From density inequalities to an energy bound: Tb¹³⁺

Tb¹³⁺ (tellurium-like terbium) has 52 electrons and a fixed nucleus, with H = Σᵢ(−½∇ᵢ² − 65/rᵢ) + W (continuum, nonrelativistic, atomic units), where W sums 1/rᵢⱼ over 1326 pairs. A state with density ρ has kinetic energy T ≥ K∫ρ^(5/3) with K = 2.235 (Lieb–Thirring, with Frank, Hundertmark, Jex and Nam's constant), and ⟨W⟩ ≥ D(ρ) − C∫ρ^(4/3) with C = 1.68 (Lieb–Oxford), where D is the Hartree energy. Use them to bound Tb¹³⁺'s lowest energy E.

Bounds are rounded outwards (lower ones down, upper ones up). Gaps and percentages come from the printed numbers.

The Hartree–Fock determinant [Kr] 4d¹⁰ 4f⁶ ⁷F gives E ≤ −11176. It has T = 11177 against K∫ρ^(5/3) = 8260, and a repulsion 236 below its Hartree energy against the allowance C∫ρ^(4/3) = 511 (ρ spherically averaged). So Lieb–Thirring gives away 2917, or 26% of T, and Lieb–Oxford 275.

Without W, Lieb–Thirring gives E ≥ −1.471 × 65² × 52^(1/3) ≥ −23198, where the exact shells give −65²(2/2 + 8/8 + 18/18 + 24/32) ≥ −15844. To keep W, use D(ρ) ≥ ∫Vρ − D(σ), which drops D(ρ − σ) ≥ 0. Here σ is a sum of Gaussians of charges q and radii a, with the potential V = Σq erf(r/a)/r. Then E ≥ 52μ − D(σ) + ∫min[Kρ^(5/3) − Cρ^(4/3) − (65/r − V + μ)ρ], minimized over ρ at each point. With (q, a) = (0.97, 0.0083), (5.9, 0.04), (17.3, 0.13), (27.4, 0.36) and μ = −14, E ≥ −17399. That is still 1555 below the bare shells.

Instead, apply Lieb–Thirring only to a share ε of T, just to tame the concave term, and keep the rest exact. As f(ρ) = εKρ^(5/3) − Cρ^(4/3) ≥ −C²ρ/(4εK), that costs about εT + 52C²/(4εK) = 11177ε + 16.4/ε, which suggests ε ≈ 0.038. The full bound is best at ε = 0.037, which leaves 52 electrons in h = −0.4815∇² − 65/r + V − C²/(0.148K), a shift of about 8.53. Then (q, a) = (1.3, 0.013), (5.7, 0.055), (17.1, 0.16), (27.6, 0.51) gives D(σ) ≤ 3988.53 (the unrounded sum of self-energies near 51.9, 236, 729, 596 and cross terms near 148, 156, 79.4, 650, 346, 996) and, per electron, the lower bounds 1s² −1847.52, 2s² −306.04, 2p⁶ −291.28, 3s² −80.42, 3p⁶ −73.99, 3d¹⁰ −62.05, 4s² −29.05, 4p⁶ −26.56, 4d¹⁰ −22.16, 5s² −17.24, 4f⁴ −16.80, so E ≥ −7820.82 − 3988.53 ≥ −11810.

A better line under f is a tangent to its convex envelope g, taken at the local value of σ: f(ρ) ≥ g(σ) + g′(σ)(ρ − σ). For ε = 0.054, g = f above ρ = (C/(2εK))³ = 337, where the determinant has about 13 electrons. Now h = −0.473∇² − 65/r + V + g′(σ), with (q, a) = (0.17, 0.0069), (1.2, 0.016), (5.6, 0.057), (17, 0.16), (27.6, 0.5). The tables give its terms at a few radii (adding V's parts as rounded), and then its filled levels beside the unscreened ones.

r | σ | V | g′(σ)
0.01 | 53000 | 16 + 75 + 110 + 120 + 62 = 383 | 200
0.02 | 16600 | 8 + 55 + 106 + 119 + 62 = 350 | 73.8
0.05 | 3230 | 3 + 24 + 88 + 116 + 62 = 293 | 10.8
0.1 | 793 | 2 + 12 + 55 + 106 + 61 = 236 | −3.50
0.2 | 190 | 0.8 + 6.0 + 28.0 + 78.4 + 59.1 = 172.3 | −5.85
0.5 | 14.6 | 0.3 + 2.4 + 11.2 + 34.0 + 46.5 = 94.4 | −5.85
1 | 0.726 | 0.2 + 1.2 + 5.6 + 17.0 + 27.5 = 51.5 | −5.85

subshell | electrons | −65²/(1.892n²) | determinant's orbital energy | level ≥
1s | 2 | −2233 | −1814 | −1778.48
2s | 2 | −558 | −302 | −299.02
2p | 6 | −558 | −287 | −286.54
3s | 2 | −248 | −75.4 | −77.59
3p | 6 | −248 | −68.9 | −71.84
3d | 10 | −248 | −56.9 | −60.91
4s | 2 | −140 | −22.6 | −26.50
4p | 6 | −140 | −19.9 | −24.17
4d | 10 | −140 | −15.1 | −19.92
5s | 2 | −89.3 | empty | −14.72
4f | 4 | −140 | −9.56 | −14.49

With D(σ) ≤ 3981.77 (the unrounded sum of self-energies near 1.67, 35.9, 219, 721, 608 and cross terms near 13.2, 18.7, 20.4, 10.6, 128, 143, 74.7, 632, 347, 1008) and ∫[σg′(σ) − g(σ)] ≤ 160.45, E ≥ −7554.18 − 3981.77 − 160.45 ≥ −11697. Other shares, with σ refitted, give:

ε | constant shift: E ≥ | tangent: E ≥ | gain
0.01 | −12697 | −12697 | none
0.03 | −11831 | −11783 | 48
0.1 | −12325 | −11782 | 543
0.2 | −13764 | −12099 | 1665

Evaluating each step in the determinant splits the gap (uncertified):

step | constant, ε = 0.037 | tangent, ε = 0.054
Lieb–Oxford | 275 | 275
Lieb–Thirring on εT | 108 | 158
replacing f by a line | 238 | 79
D(ρ − σ) | 2 | 1
the rest (orbital relaxation, mesh and rounding) | 11 | 8

The pointwise, constant and tangent bounds miss the determinant by 56%, 5.7% and 4.7% of its energy. In the last, Lieb–Oxford causes 53% of the gap. The bound −11697 closes 89% of the bare shells' gap. Onsager's smearing, which needs no share of T, gives the best bound, E ≥ −11400. The pointwise, constant and tangent bounds took 0.4, 0.8 and 6 seconds, but the constant one started from the σ of Onsager's bound, which took 3.